Weighted clusters for the spin-1/2 J–Q model on a six-coordinated trigonal net, J = (0.3, 1), Q = 5

Spins 1/2 sit on an infinite six-coordinated trigonal net. Its 3D cell has six sites (A1 to A6), and A2(−1,0,0) is A2 shifted by (−1,0,0) cells. Each cell's 18 bonds form two symmetry classes:
class 1, J₁ = 0.3: A1–A2, A1–A2(−1,0,0), A1–A5, A1–A5(−1,0,0), A2–A3, A2–A3(1,0,0), A3–A6(0,0,1), A3–A6(1,0,1), A4–A5(0,0,−1), A4–A5(−1,0,−1), A4–A6, A4–A6(1,0,0) (making one-dimensional strands)
class 2, J₂ = 1: A1–A6, A1–A6(0,1,0), A2–A4, A2–A4(1,−1,1), A3–A5(0,−1,0), A3–A5(0,−1,1) (making chains)
H = Σ J Sᵢ·Sⱼ − Q Σ R counts each bond once, with Q = 5 and ħ = 1. Each cell has a term R on the rings A1–A2(−1,0,0)–A3–A2, A1–A2–A1(1,0,0)–A5, A1–A5(−1,0,0)–A4(0,0,1)–A5, A2–A3–A6(1,0,1)–A3(1,0,0), A3–A6(0,0,1)–A4(0,0,1)–A6(1,0,1) and A4–A5(0,0,−1)–A4(1,0,0)–A6(1,0,0). On a ring 1–2–3–4, R = Π₁₂Π₃₄ + Π₁₄Π₂₃, with the singlet projector Πᵢⱼ = 1/4 − Sᵢ·Sⱼ. Bound the ground-state energy per site, e.

Bounds are rounded outwards (lower ones down, upper ones up). Unless stated otherwise, gaps and percentages come from the printed numbers.

Let c₁, c₂ be the means of ⟨S·S⟩ over each class and r that of ⟨R⟩ over the rings. Then e = 0.6 c₁ + c₂ − 5r. One bond has S·S = −3/4, 1/4 at total spin 0, 1, with levels −0.225, 0.075 in class 1; −0.75, 0.25 in class 2. R lies between 0 and 3/2. Term by term, e ≥ −2 × 0.225 − 0.75 − 7.5 = −8.7000.

Any state bounds e from above. These repeat a unit along the given cell vectors, perhaps with commuting or disjoint gates on top, so that interval arithmetic can evaluate them on the infinite lattice.
optimized unit | repeated by | e ≤
six unentangled spins | (1,0,0) (0,1,0) (0,0,1) | −2.9 + 10⁻⁶
one 12-site cluster | (1,0,−1) (1,−1,1) (0,1,0) | −3.9752
one 12-site cluster joined by three 4-site gates | (1,0,−1) (1,−1,1) (0,1,0) | −4.1859

For Anderson's cluster bound, spread one cell's total couplings, 3.6 for c₁, 6 for c₂ and −30 for r, over the matching terms in a cluster, to make an operator W. Averaged over its symmetry copies, ⟨W⟩ = 6e in the ground state, so e ≥ λ/6 for its lowest eigenvalue λ. The weights can be tuned, and other terms added with weights that cancel over equivalent places, since neither changes that average. These are five of 46 clusters tried with tuned weights, each the best trade-off of bound and simplicity in its size range, except V, picked as a weaker contrast:
I, a class-1 bond with five of its ten neighbours: A1, A2, A3, A2(−1,0,0), A5, A1(1,0,0), A6
II, A1 with its six neighbours and two further sites: A1, A5, A2(−1,0,0), A2, A5(−1,0,0), A6, A6(0,1,0), A3, A4(0,0,1)
III, A1 with its six neighbours and four further sites: A1, A5, A2(−1,0,0), A2, A5(−1,0,0), A6, A6(0,1,0), A3, A4(0,0,1), A1(1,0,0), A1(−1,0,0)
IV, a class-1 square with eight of its 16 neighbours and one further site: A1, A2, A3, A2(−1,0,0), A5, A6(0,0,1), A4(0,0,1), A5(−1,0,0), A6(1,0,1), A1(1,0,0), A3(−1,0,0), A6, A5(0,−1,0)
V, a class-1 square with eight of its 16 neighbours and one further site: A1, A2, A3, A2(−1,0,0), A5, A6(0,0,1), A4(0,0,1), A5(−1,0,0), A6(1,0,1), A6, A5(0,−1,0), A4(−1,0,0), A4(1,−1,1)

The table has certified lower bounds on e, with the number of free weights in brackets. The gap is from a row's best bound to the best trial state's energy, relative to 3.5609, that state's depth below the infinite-temperature energy −0.625.
cluster | sites | bonds by class | equal weights | tuned weights | added pair terms | added four-site terms | gap | seconds
I | 7 | 7+1 | −7.0091 | −5.8564 (7) | −5.8535 (9) | −5.8482 (12) | 47% | 0.1
II | 9 | 8+2 | −5.9828 | −5.0192 (3) | −5.0162 (6) | −4.9516 (15) | 22% | 0.2
III | 11 | 12+2 | −5.3631 | −4.8717 (6) | −4.7932 (13) | −4.7658 (61) | 16% | 5
IV | 13 | 16+2 | −5.5794 | −4.8622 (9) | −4.7376 (24) | not run | 15% | 3
V | 13 | 14+4 | −5.0293 | −4.9360 (8) | −4.8244 (23) | not run | 18% | 2
On IV, tuned weights close 51% of the gap from −5.5794 and added pair terms 8.9%. The 11 sites of III beat the 13 of V by 0.0586.

Number the sites of III from 1 to 11. Each row's terms share its weight evenly.
for | terms | equal weight | mean in a ground state of that W | tuned weight
c₁ | 1–2, 1–3 | 0.6 | −0.325 | 21.5
c₁ | 1–4, 1–5 | 0.6 | −0.325 | 21.5
c₁ | 2–9, 3–8 | 0.6 | −0.411 | −9.8
c₁ | 2–10, 3–11 | 0.6 | −0.411 | −9.8
c₁ | 4–8, 5–9 | 0.6 | −0.411 | −10
c₁ | 4–10, 5–11 | 0.6 | −0.411 | −9.8
c₂ | 1–6, 1–7 | 6 | −0.109 | 6
r | 1–4–10–2, 11–3–1–5 | −15 | 1.005 | −15
r | 1–3–8–4, 1–5–9–2 | −15 | 1.005 | −15
Equal weights let c₁ be −0.411 on 2–9 but −0.325 on the equivalent 1–2. Tuning gives these two terms the weights −4.9 and 11, and both means become −0.348 in a mixture of the tuned W's lowest states. For total Sᶻ = 1/2, 3/2, 5/2, 7/2, 9/2, W's lowest levels are −29.2397, −29.2397, −29.1794, −27.7980, −26.4407, and no other sector goes below the least of them. With these rounded weights, interval Cholesky factorization proves W ≥ −29.2397, so e ≥ −4.8733. The table's −4.8717 comes from a separate certificate, with the weights tuned to seven decimals.

That optimum still tells apart operators that the lattice makes equivalent. Added terms equalize the sets (a) and (b) in turn, each the best of up to four tried, using three of the seven further free weights.
set | added terms | mean just before its turn | weight
(a) | S·S on 1–8, 1–9 | 0.176 | −6.9
(a) | S·S on 2–4, 3–5 | 0.216 | 6.9
(a) | S·S on 8–9 | 0.201 | 0
(b) | S·S on 1–10, 1–11 | 0.159 | −6.9
(b) | S·S on 2–5, 3–4 | 0.204 | 6.9
The nine earlier weights are now 24.8, 24.8, −11.5, −11.5, −11.5, −11.5, 6, −15, −15. With this rounding, W ≥ −28.7621, so e ≥ −4.7937, a gain of 0.0796. With unrounded weights, the two steps bring 57% and 43% of the gain. The table's −4.7932 comes from a separate certificate, with all 13 free weights tuned to seven decimals.

The best lower bound is the table's entry for IV with added pair terms, whose certificate isn't printed. So −4.7376 ≤ e ≤ −4.1859, which is 1.2859 to 1.8376 below the unentangled state's −2.9. Diagonalizing 18 sites with periods (1,1,−1) (1,0,1) (1,−1,0) gives an uncertified −4.5193.
uncertified mean | optimum of cluster IV | best trial state | difference × coefficient in e
c₁ | −0.3353 | −0.3215 | 0.0083
c₂ | −0.1762 | −0.1062 | 0.0700
r | 0.8720 | 0.7774 | 0.4730
The last column adds up to 0.5513, which differs from cluster IV's gap of 0.5517 owing to rounding.

Retuning cluster IV, without added terms, at other values of Q gives these bounds, beside its uncertified means:
Q | e ≥ | c₁ | c₂ | r
2 | −2.1945 | −0.34 | −0.25 | 0.87
3 | −3.0739 | −0.34 | −0.20 | 0.89
4 | −3.9655 | −0.35 | −0.18 | 0.89
6 | −5.7616 | −0.35 | −0.15 | 0.90
7 | −6.6626 | −0.35 | −0.14 | 0.90
9 | −8.4674 | −0.35 | −0.13 | 0.90
Used as a trial state at another Q, the original ground state has energy e + (−r)(Q − 5), which can't be below that row's bound. Since e ≤ −4.1859, Q = 9 gives r ≤ (−8.4674 + 4.1859)/(−4) ≤ 1.071 and Q = 2 gives r ≥ (−2.1945 + 4.1859)/3 ≥ 0.663.